Spectral gap of a quantum graph with 14 vertices and 22 wires

The wires are AB, AC, AG, AH, BL, CF, DI, DK, EF, EG, EH, FG, IJ, IL, JK, JL, KN of length 1; BD, CE, EJ, FI, HM of length 2. The Hamiltonian is −d²/dx², with ψ continuous and outgoing slopes that add up to zero at each vertex, so λ₁ = 0. Bound the gap λ₂. How far does it fall when a wire is cut at its midpoint?

Bounds are rounded outwards (lower ones down, upper ones up). Percentages and ratios come from the printed bounds.

Cutting HM or KN disconnects the graph, so rearrangement compares it only with an interval of the same length 27 (Nicaise): λ₂ ≥ π²/729 ≥ 0.0135.

From above, take ψ linear on each wire, with A = 3, B = −2, C = 4, D = −7, E = 4, F = 3, G = 4, H = 6, I = −5, J = −5, K = −8, L = −5, M = 11, N = −9.

wire | ℓ | ∫ψ′² | ∫ψ | ∫ψ²
AB | 1 | 25 | 1/2 | 7/3
AC | 1 | 1 | 7/2 | 37/3
AG | 1 | 1 | 7/2 | 37/3
AH | 1 | 9 | 9/2 | 21
BD | 2 | 25/2 | −9 | 134/3
BL | 1 | 9 | −7/2 | 13
CE | 2 | 0 | 8 | 32
CF | 1 | 1 | 7/2 | 37/3
DI | 1 | 4 | −6 | 109/3
DK | 1 | 1 | −15/2 | 169/3
EF | 1 | 1 | 7/2 | 37/3
EG | 1 | 0 | 4 | 16
EH | 1 | 4 | 5 | 76/3
EJ | 2 | 81/2 | −1 | 14
FG | 1 | 1 | 7/2 | 37/3
FI | 2 | 32 | −2 | 38/3
HM | 2 | 25/2 | 17 | 446/3
IJ | 1 | 0 | −5 | 25
IL | 1 | 0 | −5 | 25
JK | 1 | 9 | −13/2 | 43
JL | 1 | 0 | −5 | 25
KN | 1 | 1 | −17/2 | 217/3
all | 27 | 329/2 | −5/2 | 2023/3

With its mean removed, λ₂ ≤ (329/2)/(2023/3 − (−5/2)²/27) = 378/1549 ≤ 0.2441.

On all such functions, ∫ψ′² − 0.24∫ψ² has the diagonal (3.68, 2.18, 2.18, 2.18, 3.44, 3.1, 2.76, 2.18, 3.1, 3.1, 2.76, 2.76, 0.34, 0.92) and the off-diagonals −1.04 for ℓ = 1 and −0.58 for ℓ = 2. Of its pivots 3.68, 1.89, 1.84, 2.00, 3.26, 1.94, 0.423, −3.59, 2.97, 3.21, 1.82, 1.73, 0.175, 0.0036, one is negative, so these functions' gap exceeds 0.24. The rest of a general ψ vanishes at the vertices, adds its energy without a cross term, and costs at least π²/4. By Cauchy–Schwarz, 1/λ₂ ≤ 1/0.24 + 4/π², so λ₂ ≥ 0.2187. Dividing the wires into equal elements, the same two arguments give:

length | nodes | lower | upper | width/upper | time
1 | 19 | 0.2298 | 0.2354 | 2.4% | 1 ms
1/2 | 46 | 0.2305 | 0.2320 | 0.65% | 3 ms
1/4 | 100 | 0.23077 | 0.23111 | 0.15% | 6 ms
1/8 | 208 | 0.230815 | 0.230901 | 0.037% | 30 ms

On a wire of length ℓ, a solution of energy k² is fixed by its end values, which allows an exact count. The number of levels below k² is Σ⌊kℓ/π⌋ plus the number of negative Gaussian pivots of the vertex matrix with diagonal Σ cot kℓ and off-diagonals −1/sin kℓ.

Here every kℓ is below π, so only the pivots count.

k | pivots, A to N | count
0.48044 | 7.68, 3.93, 3.83, 4.15, 6.76, 4.03, 0.887, −7.44, 6.20, 6.71, 3.82, 3.65, 0.350, 0.00017 | 1
0.48045 | 7.67, 3.93, 3.83, 4.15, 6.76, 4.03, 0.887, −7.44, 6.20, 6.71, 3.82, 3.65, 0.350, −2.5×10⁻⁵ | 2

The count alone gives 0.2308225 ≤ λ₂ ≤ 0.2308323, and its lower bound is 17 times the first one.

A cut only removes a constraint, so it cannot raise λ₂. The same count is repeated for each wire that lies on a loop.

cut | trial ψ at its vertices | new λ₂ ≥ | new λ₂ ≤ | change of midpoint
EJ | 4, −5 | 0.14735 | 0.14736 | −36%
FI | 3, −5 | 0.15624 | 0.15625 | −32%
AB | 3, −2 | 0.12360 | 0.12361 | −46%
BD | −2, −7 | 0.20135 | 0.20136 | −13%
AH | 3, 6 | 0.18407 | 0.18408 | −20%
BL | −2, −5 | 0.20598 | 0.20599 | −11%
JK | −5, −8 | 0.18935 | 0.18936 | −18%
DI | −7, −5 | 0.21646 | 0.21647 | −6.2%
EH | 4, 6 | 0.18821 | 0.18822 | −18%
AC | 3, 4 | 0.22844 | 0.22846 | −1.0%
AG | 3, 4 | 0.22993 | 0.22994 | −0.39%
CF | 4, 3 | 0.22637 | 0.22638 | −1.9%
DK | −7, −8 | 0.22303 | 0.22304 | −3.4%
EF | 4, 3 | 0.22863 | 0.22864 | −0.95%
FG | 3, 4 | 0.22849 | 0.22850 | −1.0%
CE | 4, 4 | 0.23076 | 0.23077 | −0.03%
EG | 4, 4 | 0.23083 | 0.23084 | unresolved
IJ | −5, −5 | 0.23077 | 0.23078 | −0.02%
IL | −5, −5 | 0.23058 | 0.23059 | −0.11%
JL | −5, −5 | 0.23023 | 0.23024 | −0.26%

Among these, the largest fall is 46%, for AB.